Replacing the long-range repulsion in a C₁₁H₁₁ radical with one hexagon by a short-range lower bound

The molecule is C₁₁H₁₁, with the SMILES [CH2]C=C(C=C)c1ccccc1. Its 11 carbons, numbered in that order, have one π orbital each, and the 11 bonds are 1–2–3–4–5, 6–7–8–9–10–11, 3–6 and 6–11. The Hamiltonian is H = −t Σ hᵢⱼ + U Σ nᵢ↑nᵢ↓ + Σ Vᵢⱼ(nᵢ − 1)(nⱼ − 1), where hᵢⱼ = Σσ (c†ᵢσ cⱼσ + h.c.) hops along a bond. Here t = 2.4 eV and U = 11.26 eV. The geometry is idealized as flat, with bonds of 1.4 Å, regular rings, radial bonds from the rings and 120° angles in the chains; 1–2–3–6, 6–3–4–5 and 2–3–6–7 are trans. The last sum has each pair of atoms once. At r Å apart, Vᵢⱼ is Ohno's form U/√(1 + (Ur/14.4)²) rounded to 0.01 eV, which at the shortest distances gives 7.59 eV at 1.40 Å, 5.25 eV at 2.425 Å and 4.68 eV at 2.80 Å.

E₀ is the lowest energy of this finite Pariser–Parr–Pople model with 11 π electrons. How much of the repulsion can a short-range model keep, while staying below it as an operator?

Bounds are rounded outwards (lower ones down, upper ones up), and the uniform repulsion W is rounded down. Errors come from the printed numbers.

Up to one-body terms the repulsion is ½Σᵢⱼ Vᵢⱼnᵢnⱼ, with Vᵢᵢ = U. Some of its rows are:
atom 1: 11.26, 7.59, 5.25, 4.68, 5.25, 3.67, 2.87, 2.31, 2.20, 2.51, 3.28
atom 2: 7.59, 11.26, 7.59, 5.25, 4.68, 5.25, 3.67, 2.87, 2.77, 3.28, 4.68
atom 3: 5.25, 7.59, 11.26, 7.59, 5.25, 7.59, 5.25, 3.67, 3.28, 3.67, 5.25
atom 6: 3.67, 5.25, 7.59, 5.25, 3.67, 11.26, 7.59, 5.25, 4.68, 5.25, 7.59
atom 7: 2.87, 3.67, 5.25, 4.68, 3.28, 7.59, 11.26, 7.59, 5.25, 4.68, 5.25
atom 8: 2.31, 2.87, 3.67, 3.28, 2.51, 5.25, 7.59, 11.26, 7.59, 5.25, 4.68

Put xᵢ = nᵢ − 1, so that Σxᵢ = 0; all eigenvalues below are on such neutral vectors. If V − W is positive semidefinite on them, dropping ½x·(V − W)x can only lower the energy. This is Onsager's argument, and it leaves the repulsion W and a one-body potential. The simpler model's ground state, tried in the full H, also gives an upper bound. A uniform on-site W can be as large as V's least eigenvalue, 1.680 eV, whose charge pattern is (0.07, −0.23, 0.46, −0.23, 0.07, −0.54, 0.33, −0.24, 0.22, −0.24, 0.33). With W = 1.67 eV, the dropped term's mean in H's numerical ground state is spread over V's eigenvectors as follows.

eigenvalue v | ⟨x²⟩ along it | ½(v − 1.67)⟨x²⟩
1.680 | 0.7836 | 0.004
2.170 | 0.7011 | 0.175
2.872 | 0.5752 | 0.346
3.026 | 0.5425 | 0.368
3.270 | 0.5557 | 0.445
5.152 | 0.3574 | 0.622
7.938 | 0.1584 | 0.496
9.463 | 0.2273 | 0.886
9.960 | 0.1541 | 0.639
19.936 | 0.0411 | 0.375

A small semidefinite program then chooses, for each of three ranges, a W that is positive semidefinite on neutral vectors and makes that mean nearly least, and V − W ⪰ 0 is checked exactly after rounding. The table has one entry of each symmetry class where some W isn't 0.

atom or pair | V | W on-site | W up to one bond | W up to two bonds
1 | 11.26 | 3.92 | 5.88 | 5.76
2 | 11.26 | 1.85 | 5.21 | 5.72
3 | 11.26 | 1.54 | 4.03 | 6.26
6 | 11.26 | 0.31 | 3.45 | 3.66
7 | 11.26 | 2.66 | 4.58 | 3.99
8 | 11.26 | 1.25 | 5.59 | 7.87
9 | 11.26 | 2.54 | 4.51 | 9.00
1–2 | 7.59 | 0 | 2.62 | 2.43
2–3 | 7.59 | 0 | 1.30 | 2.74
3–6 | 7.59 | 0 | 1.13 | 2.09
6–7 | 7.59 | 0 | 1.20 | 0.39
7–8 | 7.59 | 0 | 2.22 | 2.56
8–9 | 7.59 | 0 | 1.86 | 4.83
1–3 | 5.25 | 0 | 0 | 0.73
2–4 | 5.25 | 0 | 0 | 0.86
2–6 | 5.25 | 0 | 0 | 0.53
3–7 | 5.25 | 0 | 0 | 0.25
6–8 | 5.25 | 0 | 0 | −0.03
7–9 | 5.25 | 0 | 0 | 1.01
7–11 | 5.25 | 0 | 0 | −1.11
8–10 | 5.25 | 0 | 0 | 2.04

Each interacting model's energy is certified by Barta's inequality in Lieb's cone of spin-reflection-positive states, in about 1.0 s. The best determinant found gives −22.682 eV, which is 1.403 eV above the last row's upper bound. Errors are measured from that bound, as shares of this correlation energy.

W | largest eigenvalue of V − W | dropped term's mean in H's state | Σ⟨nᵢ↑nᵢ↓⟩ in the simpler model | E₀ ≥ | E₀ ≤ | lower bound's error
none (Hartree) | 19.94 | 7.776 | 2.69 | −33.447 | −22.274 | 667%
uniform on-site | 18.27 | 4.356 | 2.41 | −29.184 | −23.140 | 363%
on-site | 17.62 | 3.555 | 2.30 | −28.219 | −23.351 | 295%
up to one bond | 11.49 | 1.514 | 2.19 | −25.723 | −23.939 | 117%
up to two bonds | 9.17 | 0.673 | 2.11 | −24.818 | −24.009 | 52%
all of V | 0.00 | 0.000 | 2.05 | −24.086 | −24.085 | –

Cutting V off in the fluctuations x, while keeping the one-body potential, isn't safe. Taking U alone or U and the bonds' Vᵢⱼ as W leaves least eigenvalues of −9.58 and −11.04 eV in V − W, and gives energies of about −13.639 and −30.193 eV, the first of which is above E₀.